A particle in a polyiamond of 39 triangles

·· ·· ·· ▲A ·· ·· ·· ·· ·· ·· ·· ··
·· ·· ▲B ▼C ▲D ·· ▲E ·· ▲F ·· ·· ··
▼G ▲H ▼I ▲J ▼K ▲L ▼M ▲N ▼O ·· ·· ··
·· ▼P ▲Q ▼R ▲S ▼T ▲U ▼V ▲W ▼X ▲Y ▼Z
▼a ▲b ▼c ▲d ▼e ▲f ▼g ▲h ▼i ▲j ·· ··
·· ·· ·· ▼k ▲l ▼m ·· ·· ·· ·· ·· ··

These equilateral triangles of side 1 are joined along their common edges. Bound the lowest eigenvalue λ₁ of the continuum −∇² with hard walls. How much must be known about the higher levels?

Bounds are rounded outwards (lower ones down, upper ones up), and the tabulated levels μ are rounded down and Ritz values up. Gaps come from the printed bounds.

The area is 39√3/4, so Faber–Krahn gives λ₁ ≥ 1.075. Along the three lattice directions, chord lengths ℓ are at most (6, 5, 5) in U; (5, 5, 5) in g; (6, 5, 4) in T and V. Each chord costs at least π²/ℓ², |∇ψ|² is 2/3 of the three squared derivatives' sum, and no triangle, listed or not, has a smaller Σ1/ℓ² than the first, so λ₁ ≥ (2π²/3)(1/36 + 1/25 + 1/25) ≥ 0.7091.

Crouzeix–Raviart functions are linear on each triangle and match only at edge midpoints. Their lowest level μ obeys μu = 16u − 4s, where s sums u over the other edges of an edge's two triangles. By Collatz–Wielandt, the largest s/u for any positive u on the 46 inner edges bounds μ from below:

edge | u | s | s/u ≤
AC | 10 | 16 + 19 = 35 | 3.500
BC | 16 | 10 + 30 + 19 = 59 | 3.688
BI | 30 | 16 + 35 + 57 = 108 | 3.600
CD | 19 | 10 + 16 + 44 = 70 | 3.685
DK | 44 | 19 + 68 + 72 = 159 | 3.614
EM | 32 | 66 + 50 = 116 | 3.625
FO | 9 | 31 | 3.445
GH | 17 | 35 + 25 = 60 | 3.530
HI | 35 | 30 + 17 + 25 + 57 = 129 | 3.686
HP | 25 | 17 + 35 + 40 = 92 | 3.680
IJ | 57 | 30 + 35 + 68 + 77 = 210 | 3.685
JK | 68 | 44 + 57 + 77 + 72 = 250 | 3.677
JR | 77 | 57 + 68 + 70 + 89 = 284 | 3.689
KL | 72 | 44 + 68 + 66 + 87 = 265 | 3.681
LM | 66 | 32 + 72 + 87 + 50 = 241 | 3.652
LT | 87 | 72 + 66 + 95 + 88 = 321 | 3.690
MN | 50 | 32 + 66 + 31 + 55 = 184 | 3.680
NO | 31 | 9 + 50 + 55 = 114 | 3.678
NV | 55 | 50 + 31 + 72 + 50 = 203 | 3.691
PQ | 40 | 25 + 70 + 52 = 147 | 3.675
QR | 70 | 77 + 40 + 52 + 89 = 258 | 3.686
Qc | 52 | 40 + 70 + 31 + 50 = 191 | 3.674
RS | 89 | 77 + 70 + 95 + 86 = 328 | 3.686
ST | 95 | 87 + 89 + 86 + 88 = 350 | 3.685
Se | 86 | 89 + 95 + 65 + 68 = 317 | 3.687
TU | 88 | 87 + 95 + 72 + 71 = 325 | 3.694
UV | 72 | 55 + 88 + 71 + 50 = 264 | 3.667
Ug | 71 | 88 + 72 + 60 + 42 = 262 | 3.691
VW | 50 | 55 + 72 + 25 + 31 = 183 | 3.660
WX | 25 | 50 + 31 + 8 = 89 | 3.560
Wi | 31 | 50 + 25 + 24 + 15 = 114 | 3.678
XY | 8 | 25 + 3 = 28 | 3.500
YZ | 3 | 8 | 2.667
ab | 9 | 31 | 3.445
bc | 31 | 52 + 9 + 50 = 111 | 3.581
cd | 50 | 52 + 31 + 65 + 35 = 183 | 3.660
de | 65 | 86 + 50 + 35 + 68 = 239 | 3.677
dk | 35 | 50 + 65 + 14 = 129 | 3.686
ef | 68 | 86 + 65 + 60 + 39 = 250 | 3.677
fg | 60 | 71 + 68 + 39 + 42 = 220 | 3.667
fm | 39 | 68 + 60 + 15 = 143 | 3.667
gh | 42 | 71 + 60 + 24 = 155 | 3.691
hi | 24 | 31 + 42 + 15 = 88 | 3.667
ij | 15 | 31 + 24 = 55 | 3.667
kl | 14 | 35 + 15 = 50 | 3.572
lm | 15 | 39 + 14 = 53 | 3.534

So μ ≥ 16 − 4×325/88 = 27/22, from TU. Liu's bound 1/λ₁ ≤ 1/μ + (0.1893h)² allows for what such functions miss on triangles of side h. With h = 1 it gives λ₁ ≥ 1.175. From above, take a continuous piecewise linear ψ with these values on the lattice with h = 1/2, where dots lie on the wall:

                 ·
               ·   ·
             ·   1   ·       ·       ·
           ·   4   4   ·   ·   ·   ·   ·
 ·   ·   ·   6   8   7   ·   3   ·   1   ·
   ·   2   7  12  14  12  10   7   3   ·
     ·   5  12  17  18  17  13   8   ·   ·   ·   ·   ·
       ·   8  15  19  20  17  13   7   2   0   0   ·
 ·   ·   ·   9  16  19  18  14   9   4   ·   ·   ·
   ·   1   4   9  14  14  11   7   4   2   ·
     ·   ·   ·   7   9   7   ·   ·   ·   ·   ·
               ·   4   4   ·
                 ·   ·   ·

With Σψ² = 5958 and Σψψ′ = 16059 over neighbouring pairs, λ₁ ≤ 32(17874 − 16059)/(17874 + 16059) ≤ 1.712. On finer meshes, the same two methods give:

h | edges | μ | lower | upper | gap/upper | time
1/2 | 209 | 1.4559 | 1.437 | 1.699 | 15% | 20 ms
1/4 | 886 | 1.5193 | 1.514 | 1.611 | 6.0% | 30 ms
1/8 | 3644 | 1.5444 | 1.543 | 1.581 | 2.4% | 0.1 s
1/16 | 14776 | 1.5545 | 1.554 | 1.570 | 1.0% | 1.3 s (also bounding λ₂ to λ₅)

The finest mesh also proves λ₂ ≥ ρ = 3.35. For a normalized trial state u of energy Λ < ρ and a field σ with div σ = −Λu, let η² = ∫|σ − ∇u|². Lehmann–Goerisch gives 1/λ₁ ≤ 1/Λ + ρη²/(Λ²(ρ − Λ)).

degree | triangles | η² | lower | upper Λ | gap/upper | time
2 | 156 | 0.0281 | 1.529 | 1.5814 | 3.3% | 20 ms
4 | 156 | 0.0072 | 1.552 | 1.5662 | 0.91% | 40 ms
2 | 324, graded | 0.0037 | 1.5579 | 1.56491 | 0.45% | 30 ms
4 | 492, graded | 3.4×10⁻⁵ | 1.561639 | 1.561703 | 0.0041% | 0.1 s

Keep degree 4 without grading, whose lowest Ritz values are 1.5662, 3.375, 4.087 and 6.017. With n states, ρ must bound level n + 1 and exceed the n-th of these.

n | source of ρ | ρ | λ₁ ≥ | gap/1.5662
1 | two equal discs (Krahn–Szegő) | 2.15 | 1.540 | 1.7%
1 | h = 1/2 | 3.05 | 1.551 | 0.97%
1 | h = 1/4 | 3.25 | 1.552 | 0.91%
1 | h = 1/16 | 3.35 | 1.552 | 0.91%
2 | h = 1/16 | 4.05 | 1.554 | 0.78%
4 | h = 1/16 | 6.60 | 1.5567 | 0.61%